Ising tree of seven spins with a mode that stretches three bonds

With Pauli matrices X, Y, Z, and no cut-off on the quanta, whose energy is the unit,
H = h + a†a + gV(a + a†), g = 0.6,
h = 0.5(X₁ + X₂ + X₃ + X₄ + X₅ + X₆ + X₇) − 0.5(Z₁Z₂ + Z₂Z₃ + Z₃Z₄ + Z₃Z₆ + Z₄Z₅ + Z₆Z₇),
V = Z₁Z₂ + Z₃Z₆ + Z₄Z₅.
Enclose the lowest energy E.

Bounds are rounded outwards (lower ones down, upper ones up). Gaps come from the printed numbers.

h has the lowest level −4.301. With |A|² = A†A, dropping |a + gV|² leaves h − 0.36V² ≥ −6.819, where
V² = 3 + 2(Z₁Z₂Z₃Z₆ + Z₁Z₂Z₄Z₅ + Z₃Z₄Z₅Z₆).
The bound ignores the commutators
C = [h, V] = −i(Y₁Z₂ + Z₁Y₂ + Y₃Z₆ + Z₃Y₆ + Y₄Z₅ + Z₄Y₅),
D = [V, C] = −2(X₁ + X₂ + X₃ + X₄ + X₅ + X₆),
C†C = 6 + 2(X₁X₂ + X₃X₆ + X₄X₅) + 2(Y₁Z₂Y₃Z₆ + Y₁Z₂Z₃Y₆ + Z₁Y₂Y₃Z₆ + Z₁Y₂Z₃Y₆ + Y₁Z₂Y₄Z₅ + Y₁Z₂Z₄Y₅ + Z₁Y₂Y₄Z₅ + Z₁Y₂Z₄Y₅ + Y₃Y₄Z₅Z₆ + Y₃Z₄Y₅Z₆ + Z₃Y₄Z₅Y₆ + Z₃Z₄Y₅Y₆).

Eigenstates have ⟨[H, Va]⟩ = ⟨(C − V)a − gV²⟩ = 0. Adding cg times this and its adjoint turns the square into |a + g(1 − c)V − gcC|², and leaves h − g²[(1 + c²)V² − c(1 − c)D + c²C†C]. Its lowest level, a lower bound on E for any c, is at least −6.790 at c = 0.03, −6.778 at 0.05, −6.775 at 0.1, −6.809 at 0.15 and −6.879 at 0.2 (near the best of eleven values tried, 70 ms in all). For c = 0.1 the operator is
h − 0.3636V² + 0.0324D − 0.0036C†C = −1.1124 + 0.4352(X₁ + X₂ + X₃ + X₄ + X₅ + X₆) + 0.5X₇ − 0.0072(X₁X₂ + X₃X₆ + X₄X₅) − 0.5(Z₁Z₂ + Z₂Z₃ + Z₃Z₄ + Z₃Z₆ + Z₄Z₅ + Z₆Z₇) − 0.0072(Y₁Z₂Y₃Z₆ + Y₁Z₂Z₃Y₆ + Z₁Y₂Y₃Z₆ + Z₁Y₂Z₃Y₆ + Y₁Z₂Y₄Z₅ + Y₁Z₂Z₄Y₅ + Z₁Y₂Y₄Z₅ + Z₁Y₂Z₄Y₅ + Y₃Y₄Z₅Z₆ + Y₃Z₄Y₅Z₆ + Z₃Y₄Z₅Y₆ + Z₃Z₄Y₅Y₆) − 0.7272(Z₁Z₂Z₃Z₆ + Z₁Z₂Z₄Z₅ + Z₃Z₄Z₅Z₆).

The adiabatic bound works with the coordinate q = (a + a†)/2 instead. The zero-point energy of an oscillator of frequency κ gives a†a ≥ (1 − κ²)q² − (1 − κ)/2, and what is left can be minimized at each q. The lowest level of h + 1.2qV is concave in q, so it lies above its chords, and its slope is at most 3.6 in size. At q = −2.4, −2, …, 2.4 it is at least −12.059, −10.652, −9.257, −7.884, −6.551, −5.308, −4.302, −3.866, −4.238, −5.212, −6.443, −7.771, −9.142. With κ = 0.1 the worst piece is −3.677 + 3.4875q + 0.99q² − 0.45, at q ≈ −1.761, so E ≥ −7.199. A finer and wider grid gives −7.197 at κ = 0.1, and a coherent state at q = −1.7 gives E ≤ −6.714.

Ritz gives −5.196 with 1 quantum, −5.786 with 2, −6.405 with 4, −6.711 with 8 and −6.7278051 with 16. From below, E ≥ x if every 128×128 pivot Fₙ = h + n − x − (n + 1)g²VFₙ₊₁⁻¹V is positive, where a completed square shows Fₙ ≥ n/2 for large n. With that and Ritz at 30 quanta, E is in [−6.7278055, −6.7278054] (0.5 s). Relative to the shift from h's level (≈ 2.43) the gaps are 3.8% (square), 1.9% (commutator) and 19% (adiabatic).

uncertified means | h | V² | D | C†C
lowest level at c = 0 | −3.85 | 8.24 | 3.40 | 7.00
at c = 0.1 | −3.76 | 8.47 | 2.76 | 6.91
Ritz state, with ⟨a†a⟩ ≈ 3.0 | −3.70 | 8.56 | 2.44 | 7.12

As g varies, with the lower bounds on the left:
g | square | commutator (c) | adiabatic (κ) | E | coherent state
0.15 | −4.415 | −4.398 (0.2) | −4.600 (0.7) | [−4.385, −4.384] | −4.369
0.3 | −4.800 | −4.751 (0.15) | −5.072 (0.35) | [−4.710, −4.709] | −4.673
0.45 | −5.574 | −5.517 (0.1) | −5.901 (0.15) | [−5.465, −5.464] | −5.439
0.6 | −6.819 | −6.775 (0.1) | −7.197 (0.1) | [−6.728, −6.727] | −6.714
0.9 | −10.692 | −10.665 (0.05) | −11.126 (0.05) | [−10.637, −10.636] | −10.632
1.2 | −16.285 | −16.268 (0.03) | −16.748 (0) | [−16.249, −16.248] | −16.239